Nine strictly correlated dipoles in a super-Gaussian dot

In the continuous plane, nine dipoles have a density ρ ∝ exp(−r³). Pairs at distance d repel with w = 1/d³. V is the least mean repulsion of any plan, a joint distribution of the 9 positions with density ρ.

Bounds on V are rounded outwards (lower ones down, upper ones up), and percentages come from the printed numbers unless stated otherwise.

A first bound uses only ∫r²ρ ≈ 9·0.659 ≈ 5.93. As Σ_{i<j} d² = 9Σ|r_i|² − |Σr_i|², the mean d² of the 36 pairs is at most (1/4)·5.93 ≈ 1.48, and since w is falling and convex in d², V is at least 36 times w at that d²: V ≥ 19.9.

Upper bounds. The mean number N(r) within r is 1, 2, … at r = 0.319, 0.456, 0.569, 0.672, 0.773, 0.880, 1.00, 1.17. Cut ρ into 1800 thin annuli of equal weight, deal them into 200 equally likely configurations, optimize each one's angles and rotate it at random. Placing dipoles at N(r) = t, 1 + t, 2 + t, … for 0 < t < 1 gives V ≤ 59.021, the zigzag t, 2 − t, 2 + t, 4 − t, 4 + t, … gives 57.351, and annealing the deal gives 56.693 (6 s).

Lower bounds. Suppose w ≥ g = u(r) + u(r′) + Σ_{l≤L} K_l(r, r′) cos lθ at all radii and mutual angles θ, where each kernel K_l is positive semidefinite. Summed over all pairs and self-pairs, its term is a sum of squared multipole moments, which average at least those of ρ (zero for l > 0). So V ≥ 8∫ρu + ½∬ρρK₀ − ½Σ∫ρK_l(r, r). A semidefinite program finds g in 18 radial splines, and interval arithmetic checks it everywhere, lowering it slightly where needed. Gaps to the best plan are relative to its repulsion:
L | unknowns | V ≥ | gap | time | g at r = r′ = 0.72
0 | 171 | 21.990 | 61% | 6 s | 0.335
1 | 342 | 40.521 | 29% | 8 s | 0.915 + 0.976 cos θ
2 | 513 | 50.546 | 11% | 10 s | 1.687 + 2.268 cos θ + 0.915 cos 2θ
3 | 684 | 55.152 | 2.7% | 8 s | 2.468 + 3.558 cos θ + 1.830 cos 2θ + 0.668 cos 3θ
4 | 855 | 56.332 | 0.64% | 14 s | 2.981 + 4.330 cos θ + 2.470 cos 2θ + 1.082 cos 3θ + 0.296 cos 4θ
6 | 1197 | 56.429 | 0.47% | 18 s | 3.099 + 4.521 cos θ + 2.626 cos 2θ + 1.203 cos 3θ + 0.380 cos 4θ + 0.048 cos 5θ + 0.001 cos 6θ
8 | 1539 | 56.444 | 0.44% | 25 s | 3.110 + 4.532 cos θ + 2.622 cos 2θ + 1.214 cos 3θ + 0.393 cos 4θ + 0.054 cos 5θ + 0.002 cos 6θ + 0.006 cos 7θ + 0.014 cos 8θ
12 | 2223 | 56.449 | 0.43% | 41 s | 3.106 + 4.527 cos θ + 2.609 cos 2θ + 1.207 cos 3θ + 0.394 cos 4θ + 0.052 cos 5θ + 0.002 cos 6θ + 0.005 cos 7θ + 0.018 cos 8θ + 0.003 cos 9θ + 0.001 cos 11θ
Terms of g under 0.0005 in size are left out.

So 56.449 ≤ V ≤ 56.693. What follows is uncertified. In the best plan, multipole fluctuations account for 5% of the unrounded gap (l = 0), 21% (l = 1), 3% (l = 2), 3% (l = 3), 3% (l = 4) and 5% (l = 5). The rest is any other l, w − g on the plan's pairs, and discretization.

The bound's derivative approximates the Kantorovich potential v = δV/δρ; a trap −v would balance the repulsion. The last three columns are averages over the best plan, for a dipole at r and for the count within r:
r | N(r) | ρ | v − v(1.4) | outward force | distance to nearest neighbour | count's variance
0.14 | 0.20 | 3.2 | 31.7 | 11 | 0.59 | 0.16
0.25 | 0.62 | 3.1 | 29.9 | 18 | 0.60 | 0.24
0.39 | 1.48 | 3.0 | 26.3 | 29 | 0.61 | 0.31
0.5 | 2.37 | 2.8 | 22.5 | 35 | 0.60 | 0.43
0.59 | 3.20 | 2.6 | 19.1 | 39 | 0.61 | 0.17
0.68 | 4.08 | 2.3 | 15.6 | 38 | 0.61 | 0.37
0.77 | 4.97 | 2.0 | 12.4 | 35 | 0.63 | 0.52
0.86 | 5.82 | 1.7 | 9.49 | 31 | 0.65 | 0.16
0.96 | 6.67 | 1.3 | 6.77 | 25 | 0.69 | 0.43
1.1 | 7.63 | 0.84 | 3.79 | 19 | 0.74 | 0.28
1.3 | 8.49 | 0.35 | 0.956 | 11 | 0.86 | 0.25
1.4 | 8.72 | 0.20 | 0 | 8.7 | 0.91 | 0.20

How closely the rounded series for g follow w at r = r′ = 0.72 (rounded and not yet lowered, they can slightly exceed it):
θ | w | L = 1 | L = 2 | L = 4 | L = 12
15° | 150.598 | 1.858 | 4.670 | 10.216 | 10.789
30° | 19.316 | 1.760 | 4.109 | 7.818 | 8.074
45° | 5.976 | 1.605 | 3.291 | 4.982 | 5.046
60° | 2.679 | 1.403 | 2.364 | 2.681 | 2.680
75° | 1.484 | 1.168 | 1.482 | 1.346 | 1.400
90° | 0.947 | 0.915 | 0.772 | 0.807 | 0.907
105° | 0.671 | 0.662 | 0.308 | 0.634 | 0.669
120° | 0.516 | 0.427 | 0.096 | 0.515 | 0.515
150° | 0.372 | 0.070 | 0.180 | 0.318 | 0.331
180° | 0.335 | −0.061 | 0.334 | 0.335 | 0.334

Each program's dual is a relaxed pair distribution. In any plan 9 + 2⟨Σ_{i<j} cos lθ⟩ is a mean square, but these distributions need to keep it nonnegative only for l ≤ L:
l | L = 1 | L = 2 | L = 4 | L = 12 | plan
1 | 0.4 | 0.1 | 0.1 | 0.2 | 0.2
2 | −57 | 2.0 | 0.8 | 0.5 | 0.2
3 | 31 | −46 | 4 | 4 | 4
4 | 64 | 38 | 1.3 | 1.9 | 2.0
5 | −24 | 8 | −13 | 0.7 | 1.3
6 | −29 | 42 | 44 | 30 | 34

Some of the plan's configurations, as radii and angles from the outermost, with their repulsion before rounding:
1.3 at 0°, 1.1 at 148°, 1.1 at 74°, 0.73 at 255°, 0.67 at 318°, 0.61 at 192°, 0.54 at 29°, 0.50 at 114°, 0.10 at 270°: repulsion 56.3
1.2 at 0°, 1.2 at 140°, 0.95 at 70°, 0.81 at 250°, 0.67 at 313°, 0.66 at 188°, 0.47 at 25°, 0.47 at 116°, 0.17 at 251°: repulsion 57.0
1.3 at 0°, 1.1 at 135°, 0.90 at 66°, 0.86 at 246°, 0.73 at 309°, 0.64 at 186°, 0.48 at 15°, 0.40 at 110°, 0.23 at 259°: repulsion 56.9
1.6 at 0°, 0.92 at 129°, 0.90 at 61°, 0.86 at 240°, 0.83 at 306°, 0.57 at 183°, 0.55 at 5°, 0.33 at 96°, 0.27 at 271°: repulsion 55.6
1.2 at 0°, 1.0 at 125°, 0.97 at 239°, 0.81 at 60°, 0.78 at 303°, 0.66 at 181°, 0.44 at 3°, 0.34 at 110°, 0.30 at 252°: repulsion 57.4